Where Temple's bound loses for ¹Σ⁺, ³Σ⁺ and ³Π in LiH₃⁴⁺ (line with spacings R, 2R and R, R = 1.5 bohr)

Two electrons move in the continuum around fixed nuclei: Li, H(1), H(2) and H(3) lie on a line in that order, with spacings R, 2R and R, where R = 1.5. In atomic units Ĥ = h₁ + h₂ + 1/r₁₂, with h = −∇²/2 − 3/r_Li − 1/r_H(1) − 1/r_H(2) − 1/r_H(3). Energies omit the nuclear repulsion, 1/1.5 + 3/1.5 + 1/3 + 1/4.5 + 3/4.5 + 3/6 ≈ 4.389. The point group is C∞v, of whose rotations about the z axis only multiples of 45° are used to sort the states. In each of the sectors ¹Σ⁺ (totally symmetric), ³Σ⁺ and ³Π (transforming like x), the levels are E₀ ≤ E₁ ≤ …, with each multiplet counted once. How is a trial function's residual spread over kinetic energy, and what does weighting it gain?

Bounds are rounded outwards (lower ones and ρ down, upper ones up), and gaps and percentages come from the printed numbers. Gaps, w and w·m are rounded up, and shares of ‖r‖² down.

Certified lower bounds on the levels of h include −5.569 (1σ), −2.711 (2σ), −2.142 (3σ), −2.070 (1π), −1.859 (4σ), −1.434 (2π) and −1.179 (3π). Their sums bound the levels of Ĥ, as the repulsion is positive. Bazley's projection, 1/r₁₂ ≥ (Q r₁₂ Q)⁻¹ with Q spanned by the pairs of 38 orbitals, restores part of it:

sector | some low configurations without repulsion | Bazley's E₀ ≥ | Bazley's E₁ ≥
¹Σ⁺ | (1σ)² −11.138, 1σ 2σ −8.280, 1σ 3σ −7.711 | −9.569 | −7.599
³Σ⁺ | 1σ 2σ −8.280, 1σ 3σ −7.711, 1σ 4σ −7.428 | −7.663 | −7.480
³Π | 1σ 1π −7.639, 1σ 2π −7.003, 1σ 3π −6.748 | −7.004 | −6.682

For a normalized ψ of K symmetrized correlated Gaussians, λ = ⟨Ĥ⟩ is an upper bound and r = (Ĥ − λ)ψ is the residual. If λ < ρ ≤ E₁, then (Ĥ − E₀)(Ĥ − ρ) ≥ 0, which gives Temple's E₀ ≥ λ − ‖r‖²/(ρ − λ). Even with half its kinetic energy, h is certified to stay above −11.9. So with T the electrons' kinetic energy and any s > 0, Ĥ + c ≥ (T + s)/2 for c = 23.8 + s/2. Dividing the product by Ĥ + c discounts the residual's short wavelengths, and gives the weighted bound E₀ ≥ λ − μ(ρ + c)/(ρ − λ) for a certified μ ≥ 2⟨r|(T + s)⁻¹|r⟩. Both norms are rounded up far enough to cover the rounding of λ.

Both norms come from m(t) = ⟨r|exp(−tT)|r⟩, in which kinetic energies above about 1/t are damped: ‖r‖² = m(0), and μ must be at least 2∫exp(−st)m(t)dt over t > 0. That integrand is convex, so trapezoids overestimate it, and any μ ≥ Σ w·m will do. The weight w is exp(−st) times the lengths of the intervals beside t, with 2/s for the unbounded one. Each sector's first table has m for several bases, and that sum for the largest, all rounded up. Its second compares some smaller bases' gaps with their error, estimated by the height δ of their λ above the best one.

¹Σ⁺ has ρ = −7.599, s = 5 and c = 26.3:

t | m, K = 8 | m, K = 32 | m, K = 128 | w | w·m
0 | 13.2 | 2.77 | 0.439 | 2.00×10⁻⁷ | 8.78×10⁻⁸
2×10⁻⁷ | not computed | not computed | 0.106 | 1.00×10⁻⁶ | 1.06×10⁻⁷
1×10⁻⁶ | not computed | not computed | 0.0229 | 4.80×10⁻⁶ | 1.10×10⁻⁷
5×10⁻⁶ | not computed | not computed | 0.00548 | 1.90×10⁻⁵ | 1.05×10⁻⁷
2×10⁻⁵ | not computed | 0.357 | 0.00186 | 9.50×10⁻⁵ | 1.77×10⁻⁷
0.0001 | 5.35 | 0.108 | 0.000535 | 0.000480 | 2.57×10⁻⁷
0.0005 | 1.95 | 0.0324 | 0.000138 | 0.00190 | 2.63×10⁻⁷
0.002 | 0.734 | 0.0101 | 3.97×10⁻⁵ | 0.00941 | 3.74×10⁻⁷
0.01 | 0.169 | 0.00214 | 8.53×10⁻⁶ | 0.0457 | 3.90×10⁻⁷
0.05 | 0.0283 | 0.000449 | 1.47×10⁻⁶ | 0.148 | 2.18×10⁻⁷
0.2 | 0.00519 | 6.75×10⁻⁵ | 2.41×10⁻⁷ | 0.203 | 4.90×10⁻⁸

The sum is at most 2.14×10⁻⁶. With μ = 2.14×10⁻⁶ and λ = −9.4224301 the gap is 2.14×10⁻⁶·18.701/1.8234301 ≤ 0.0000220, against Temple's 0.439/1.8234301 ≤ 0.241. So E₀ ∈ [−9.4224521, −9.4224301].

K | λ | δ | ‖r‖² | μ | Temple gap/δ | weighted gap/δ
2 | −9.220 | 0.202 | 35.7 | 0.402 | 109 | 23
4 | −9.367 | 0.0554 | 23.0 | 0.114 | 235 | 22
8 | −9.410 | 0.0124 | 13.2 | 0.0275 | 588 | 23
16 | −9.4202 | 0.00223 | 7.38 | 0.00504 | 1817 | 23
32 | −9.42224 | 0.000190 | 2.77 | 0.000476 | 7996 | 26

³Σ⁺ has ρ = −7.48, s = 5 and c = 26.3:

t | m, K = 16 | m, K = 64 | m, K = 256 | w | w·m
0 | 7.95 | 1.82 | 0.329 | 1.00×10⁻⁶ | 3.29×10⁻⁷
1×10⁻⁶ | not computed | not computed | 0.0395 | 5.00×10⁻⁶ | 1.98×10⁻⁷
5×10⁻⁶ | not computed | not computed | 0.0125 | 1.90×10⁻⁵ | 2.38×10⁻⁷
2×10⁻⁵ | not computed | 0.344 | 0.00473 | 9.50×10⁻⁵ | 4.50×10⁻⁷
0.0001 | 3.06 | 0.140 | 0.00141 | 0.000480 | 6.77×10⁻⁷
0.0005 | 1.19 | 0.0475 | 0.000428 | 0.00190 | 8.14×10⁻⁷
0.002 | 0.503 | 0.0170 | 0.000155 | 0.00941 | 1.46×10⁻⁶
0.01 | 0.146 | 0.00408 | 3.92×10⁻⁵ | 0.0457 | 1.80×10⁻⁶
0.05 | 0.0315 | 0.000840 | 6.72×10⁻⁶ | 0.148 | 9.95×10⁻⁷
0.2 | 0.00642 | 0.000155 | 9.02×10⁻⁷ | 0.203 | 1.84×10⁻⁷

The sum is at most 7.15×10⁻⁶. With μ = 7.15×10⁻⁶ and λ = −7.650665 the gap is 7.15×10⁻⁶·18.82/0.170665 ≤ 0.000789, against Temple's 0.329/0.170665 ≤ 1.93. So E₀ ∈ [−7.651454, −7.650665].

K | λ | δ | ‖r‖² | μ | Temple gap/δ | weighted gap/δ
4 | −7.546 | 0.105 | 17.5 | 0.120 | 2525 | 326
8 | −7.610 | 0.0407 | 11.9 | 0.0491 | 2249 | 175
16 | −7.636 | 0.0147 | 7.95 | 0.0220 | 3467 | 181

³Π has ρ = −6.682, s = 5 and c = 26.3 (its Gaussians also reach ³Φ, which Bazley's bound puts above −6.375):

t | m, K = 16 | m, K = 64 | m, K = 256 | w | w·m
0 | 4.40 | 1.30 | 0.455 | 1.00×10⁻⁶ | 4.55×10⁻⁷
1×10⁻⁶ | not computed | not computed | 0.0659 | 5.00×10⁻⁶ | 3.30×10⁻⁷
5×10⁻⁶ | not computed | not computed | 0.0132 | 1.90×10⁻⁵ | 2.51×10⁻⁷
2×10⁻⁵ | not computed | 0.104 | 0.00489 | 9.50×10⁻⁵ | 4.65×10⁻⁷
0.0001 | 0.795 | 0.0337 | 0.00179 | 0.000480 | 8.60×10⁻⁷
0.0005 | 0.282 | 0.0123 | 0.000648 | 0.00190 | 1.24×10⁻⁶
0.002 | 0.133 | 0.00467 | 0.000241 | 0.00941 | 2.27×10⁻⁶
0.01 | 0.0489 | 0.00130 | 6.97×10⁻⁵ | 0.0457 | 3.19×10⁻⁶
0.05 | 0.0112 | 0.000280 | 1.49×10⁻⁵ | 0.148 | 2.21×10⁻⁶
0.2 | 0.00220 | 4.71×10⁻⁵ | 2.70×10⁻⁶ | 0.203 | 5.49×10⁻⁷

The sum is at most 1.19×10⁻⁵. With μ = 1.19×10⁻⁵ and λ = −6.987678 the gap is 1.19×10⁻⁵·19.618/0.305678 ≤ 0.000764, against Temple's 0.455/0.305678 ≤ 1.49. So E₀ ∈ [−6.988442, −6.987678].

K | λ | δ | ‖r‖² | μ | Temple gap/δ | weighted gap/δ
2 | −6.792 | 0.196 | 22.7 | 0.314 | 1053 | 286
4 | −6.927 | 0.0607 | 16.4 | 0.0921 | 1103 | 121
8 | −6.969 | 0.0187 | 9.97 | 0.0250 | 1858 | 91

At most 2.72 m(t) of ‖r‖² can lie at kinetic energies T < 1/t, so the rest lies higher. That share is shown for the largest basis, using a lower bound on its ‖r‖². The table also gives the factors by which the error and the two norms fall as K grows, and the enclosure's width relative to the ionization energy (the ion's ground energy, from a separate trial function, less this level's upper bound: −5.565 + 9.422 = 3.857 for ¹Σ⁺, −5.565 + 7.650 = 2.085 for ³Σ⁺, −5.565 + 6.987 = 1.422 for ³Π).

sector | share of ‖r‖² | K | δ falls by | μ by | ‖r‖² by | width | seconds for the largest basis
¹Σ⁺ | 1 − 2.72·0.0229/0.438 ≥ 85% at T > 1000000 | 8 → 32 | 65 | 58 | 4.8 | 0.00057% | 18
³Σ⁺ | 1 − 2.72·0.0125/0.328 ≥ 89% at T > 200000 | 4 → 16 | 7.1 | 5.5 | 2.2 | 0.038% | 51
³Π | 1 − 2.72·0.0132/0.453 ≥ 92% at T > 200000 | 2 → 8 | 10 | 13 | 2.3 | 0.054% | 98